Excited levels of a sum of two powers, bounded by tangent power laws

In the continuum in three dimensions, H = −∇² + V(r) (ħ = 1, mass ½), with V(r) = r^(1/3) − 4/r. A level (n,ℓ) has n radial nodes and angular momentum ℓ. Bound (0,5), (1,4), (2,2), (2,3), (4,0), (3,4), (2,8), (8,1) and (0,20), with errors relative to each level's kinetic energy.

Bounds are rounded outwards (lower ones down, upper ones up). Errors and gaps come from the printed numbers.

Here V′ = 4/r² + 1/(3r^(2/3)) is positive, and V″ = −8/r³ − 2/(9r^(5/3)). If V is a convex function of h(r), each tangent c + a h lies below V and bounds every level from below, by min–max. Concavity gives upper bounds. Any contact radius t is valid. The tables round the best t, and give the tangent's a and c, the level in the potential a h, and the bound that results. Errors are measured from the middle of the node count's intervals, in the last table.

For h = −1/r, rV″ + 2V′ = 4/(9r^(2/3)) is positive, so V is convex in h. Then a = 4 + t^(4/3)/3 and c = 4t^(1/3)/3. The Coulomb levels give E ≥ c − 0.25a²/N², with N = n + ℓ + 1. This is best where t³V′ = 4t + t^(7/3)/3 equals 2N².
level | N | t | a | c | level of a h | lower | error
(0,5) | 6 | 7.8 | 9.156 | 2.6443 | −0.5822 | 2.062 | 5.3%
(1,4) | 6 | 7.8 | 9.156 | 2.6443 | −0.5822 | 2.062 | 15%
(2,2) | 5 | 6.3 | 7.8785 | 2.4626 | −0.6207 | 1.841 | 26%
(2,3) | 6 | 7.8 | 9.156 | 2.6443 | −0.5822 | 2.062 | 25%
(4,0) | 5 | 6.3 | 7.8785 | 2.4626 | −0.6207 | 1.841 | 37%
(3,4) | 8 | 10.7 | 11.859 | 2.9381 | −0.5494 | 2.388 | 30%
(2,8) | 11 | 14.9 | 16.222 | 3.2810 | −0.5437 | 2.737 | 18%
(8,1) | 10 | 13.5 | 14.715 | 3.1748 | −0.5413 | 2.633 | 56%
(0,20) | 21 | 28 | 32.3415 | 4.0488 | −0.5930 | 3.455 | 2.4%

For h = r², rV″ − V′ = −12/r² − 5/(9r^(2/3)) is negative, so V is concave in h. Then a = 2/t³ + 1/(6t^(5/3)) and c = 5t^(1/3)/6 − 6/t. The oscillator gives E ≤ c + M√a, with M = 4n + 2ℓ + 3. This is best where t³V′ = 4t + t^(7/3)/3 equals 0.5M².
level | M | t | a | c | level of a h | upper | error
(0,5) | 13 | 8.6 | 0.0077613 | 1.0097 | 1.1453 | 2.155 | 10%
(1,4) | 15 | 10 | 0.0055907 | 1.1954 | 1.1216 | 2.317 | 27%
(2,2) | 15 | 10 | 0.0055907 | 1.1954 | 1.1216 | 2.317 | 47%
(2,3) | 17 | 11.5 | 0.0041596 | 1.3592 | 1.0964 | 2.456 | 40%
(4,0) | 19 | 12.9 | 0.00328057 | 1.4893 | 1.0882 | 2.578 | 69%
(3,4) | 23 | 15.6 | 0.0022380 | 1.6976 | 1.0881 | 2.786 | 38%
(2,8) | 27 | 18.2 | 0.0016553 | 1.8623 | 1.0985 | 2.961 | 22%
(8,1) | 37 | 25 | 0.00090774 | 2.1967 | 1.1148 | 3.312 | 55%
(0,20) | 43 | 28 | 0.00073664 | 2.3162 | 1.1671 | 3.484 | 2.6%

For h = √r, rV″ + V′/2 = −6/r² − 1/(18r^(2/3)) is negative, so V is concave in h. Then a = 8/t^(3/2) + 2/(3t^(1/6)) and c = t^(1/3)/3 − 12/t. By scaling, E ≤ c + ε a^(4/5), where ε is a node-count bound for −∇² + √r.
level | ε | t | a | c | level of a h | upper | error
(0,5) | 3.4425 | 8.3 | 0.80308 | −0.7709 | 2.8886 | 2.118 | 4.2%
(1,4) | 3.5728 | 9.2 | 0.747238 | −0.60589 | 2.82993 | 2.225 | 12%
(2,2) | 3.5025 | 8.7 | 0.776613 | −0.6937 | 2.8612 | 2.168 | 24%
(2,3) | 3.7028 | 10.1 | 0.70268 | −0.4676 | 2.7921 | 2.325 | 18%
(4,0) | 3.7934 | 10.8 | 0.67381 | −0.3743 | 2.7660 | 2.392 | 42%
(3,4) | 4.1727 | 13.8 | 0.58651 | −0.0700 | 2.7229 | 2.653 | 15%
(2,8) | 4.5308 | 16.9 | 0.53131 | 0.1454 | 2.7318 | 2.878 | 7.0%
(8,1) | 4.958 | 21 | 0.48450 | 0.3482 | 2.7768 | 3.125 | 25%
(0,20) | 5.6054 | 28 | 0.436569 | 0.58362 | 2.88834 | 3.4720 | 0.52%

A validated node count gives the true levels. They are shown with the gap between the best bounds above, the uncertified kinetic energy and mean radius, and the local power 1 + rV″/V′ there:
level | E between | envelope gap | ⟨T⟩ | ⟨r⟩ | power
(0,5) | 2.0934 and 2.0935 | 9.5% | 0.591 | 8.32 | −0.22
(1,4) | 2.1547 and 2.1548 | 27% | 0.601 | 9.27 | −0.18
(2,2) | 2.0088 and 2.0089 | 50% | 0.657 | 8.59 | −0.21
(2,3) | 2.2131 and 2.2132 | 43% | 0.613 | 10.2 | −0.14
(4,0) | 2.0988 and 2.0989 | 80% | 0.690 | 9.84 | −0.15
(3,4) | 2.5630 and 2.5631 | 46% | 0.582 | 14.1 | −0.01
(2,8) | 2.8389 and 2.8390 | 25% | 0.559 | 17.3 | 0.05
(8,1) | 2.9728 and 2.9729 | 80% | 0.612 | 21.1 | 0.11
(0,20) | 3.46897 and 3.46898 | 2.9% | 0.578 | 28.1 | 0.17

Of the eight steps between these levels in order of energy, the envelopes prove (2,3) < (3,4), (3,4) < (2,8) and (8,1) < (0,20). Convexity in −1/r itself (Baumgartner–Grosse–Martin) puts (1,4) above (0,5) and (2,3) above (1,4), in fact by 0.061 and 0.058. Concavity in r² puts (2,2) below (1,4), in fact by 0.15.